Free energy of a lattice gas with plaquette interactions

Each site of the infinite square lattice is empty (0) or occupied (1). Every 2×2 block has Boltzmann weight 1 with no particle, one particle, just a pair along x or just a diagonal pair; 2 with just a pair along y; and is otherwise forbidden. Bound κ = lim Z^(1/N), where Z sums these weights on a rectangle of N sites with free boundaries. The free energy per site is −kT ln κ.

Bounds are rounded outwards (lower ones down, upper ones up), and the gaps between them come from the printed numbers.

Let λₙ and μₙ be the growth factors of Z per row on an open strip and on a cylinder, with rows of n sites along y. Building Z column by column instead uses a matrix S that is symmetric, because the weights are mirror symmetric. Rayleigh's principle for S, with half of a strip as trial vector, gives κ^(n−m) ≥ λₙ/λₘ for odd m < n, and tr Sⁿ gives κⁿ ≤ μₙ for even n (Calkin–Wilf).

Each growth factor is the top eigenvalue of a transfer matrix T. Rows equivalent under spatial symmetry form one class, as do those joined by a slash, which continue alike. Entry (i, j) sums the weights of all rows of class j that can follow one of class i. Rows that are forbidden, or that nothing can follow, are left out.

Strip of 1, on 0, 1: T = [1 1; 1 1], so λ₁ = 2.
Strip of 2, on 00, 01, 11: T = [1 2 2; 1 2 0; 2 0 0] has the characteristic factor x³ − 3x² − 4x + 8, so λ₂ ≈ 3.4893.
Cylinder of 2, joined both ways round, on 00, 01, 11: T = [1 2 4; 1 2 0; 4 0 0] has the characteristic factor x³ − 3x² − 16x + 32, so μ₂ ≈ 4.9290.
Strip of 3, on 000, 001, 010/101, 011, 111: T = [1 2 2 4 4; 1 2 2 2 0; 1 2 2 0 0; 2 2 0 0 0; 4 0 0 0 0] maps (47, 26, 20, 21, 27) to (331, 181, 139, 146, 188), so 139/20 ≤ λ₃ ≤ 331/47. Numerically, λ₃ ≈ 6.9890.
Cylinder of 3, on 000, 001, 011, 111: T = [1 3 6 8; 1 3 2 0; 2 2 0 0; 8 0 0 0] maps (40, 9, 10, 33) to (391, 87, 98, 320), so 87/9 ≤ μ₃ ≤ 98/10. Numerically, μ₃ ≈ 9.7430.
Strip of 4, on 0000, 0001, 0010, 0011, 0101, 0110, 0111, 1001, 1011, 1111: T = [1 2 2 4 2 2 8 1 4 8; 1 2 2 2 2 2 4 1 2 0; 1 2 2 2 2 0 0 1 2 0; 2 2 2 4 0 0 0 0 0 0; 1 2 2 0 2 0 0 1 0 0; 2 4 0 0 0 0 0 2 0 0; 4 4 0 0 0 0 0 0 0 0; 1 2 2 0 2 2 0 1 0 0; 2 2 2 0 0 0 0 0 0 0; 8 0 0 0 0 0 0 0 0 0] maps (48, 23, 15, 17, 11, 15, 20, 13, 12, 27) to (681, 327, 217, 240, 159, 214, 284, 189, 172, 384), so 240/17 ≤ λ₄ ≤ 189/13. Numerically, λ₄ ≈ 14.238.
Cylinder of 4, on 0000, 0001, 0011, 0101, 0111, 1111: T = [1 4 8 2 16 16; 1 4 4 2 4 0; 2 4 4 0 0 0; 1 4 0 2 0 0; 4 4 0 0 0 0; 16 0 0 0 0 0] maps (51, 9, 9, 5, 12, 41) to (1017, 181, 174, 97, 240, 816), so 174/9 ≤ μ₄ ≤ 181/9. Numerically, μ₄ ≈ 19.907.
Cylinder of 6, on 000000, 000001, 000011, 000101, 000111, 001001, 001011, 001111, 010101, 010111, 011011, 011111, 111111: T = [1 6 12 6 24 3 24 48 2 24 12 96 64; 1 6 8 6 12 3 16 16 2 12 4 16 0; 2 8 12 4 16 2 8 16 0 0 0 0 0; 1 6 4 6 4 3 8 0 2 4 0 0 0; 4 12 16 4 16 0 0 0 0 0 0 0 0; 1 6 4 6 0 3 8 0 2 0 4 0 0; 2 8 4 4 0 2 4 0 0 0 0 0 0; 8 16 16 0 0 0 0 0 0 0 0 0 0; 1 6 0 6 0 3 0 0 2 0 0 0 0; 4 12 0 4 0 0 0 0 0 0 0 0 0; 4 8 0 0 0 4 0 0 0 0 0 0 0; 16 16 0 0 0 0 0 0 0 0 0 0 0; 64 0 0 0 0 0 0 0 0 0 0 0 0], so μ₆ ≈ 85.122.

Each eigenvalue lies between a Rayleigh quotient and the largest ratio (Tv)ᵢ/vᵢ of a positive vector (Collatz–Wielandt), and what follows uses those enclosures unrounded, or the exact values. The table skips some odd n, takes the best m, and gives the least gap so far in ln κ over the estimated entropy, Δ ≈ 0.21 per site.
n | m | κ ≥ | κ ≤ | gap/Δ | time
2 | 1 | 1.7446 | 2.2202 | 115% | <0.01 s
3 | 1 | 1.8693 | – | 82% | <0.01 s
4 | 3 | 2.0371 | 2.1123 | 17% | <0.01 s
5 | 3 | 2.0507 | – | 14% | <0.01 s
6 | 5 | 2.0729 | 2.0974 | 5.6% | <0.01 s
8 | 7 | 2.0798 | 2.0928 | 3.0% | <0.01 s
10 | 9 | 2.0824 | 2.0909 | 1.9% | 0.02 s
12 | 11 | 2.0838 | 2.0899 | 1.4% | 0.04 s
14 | 13 | 2.0848 | 2.0893 | 1.0% | 0.2 s
16 | 15 | 2.0855 | 2.0890 | 0.80% | 0.9 s

The trial vector may also weight the states 0, 1 along each side of the strip: (3, 2) lifts √(λ₃/λ₁) from 1.8693 to 1.9098. Strips and cylinders with rows along x give 2.082 ≤ κ ≤ 2.095 up to n = 10.

Altogether 0.7350 ≤ ln κ ≤ 0.7367. With all weights raised to the powers 1 ∓ 0.1, μ₁₆ gives κ ≤ 1.9907 and κ ≤ 2.2105. As ln κ is convex in that power, chords to κ ≥ 2.0855 bound its slope, the mean log weight per site: 0.46 ≤ ⟨ln w⟩ ≤ 0.59. So the entropy has 0.14 ≤ ln κ − ⟨ln w⟩ ≤ 0.28.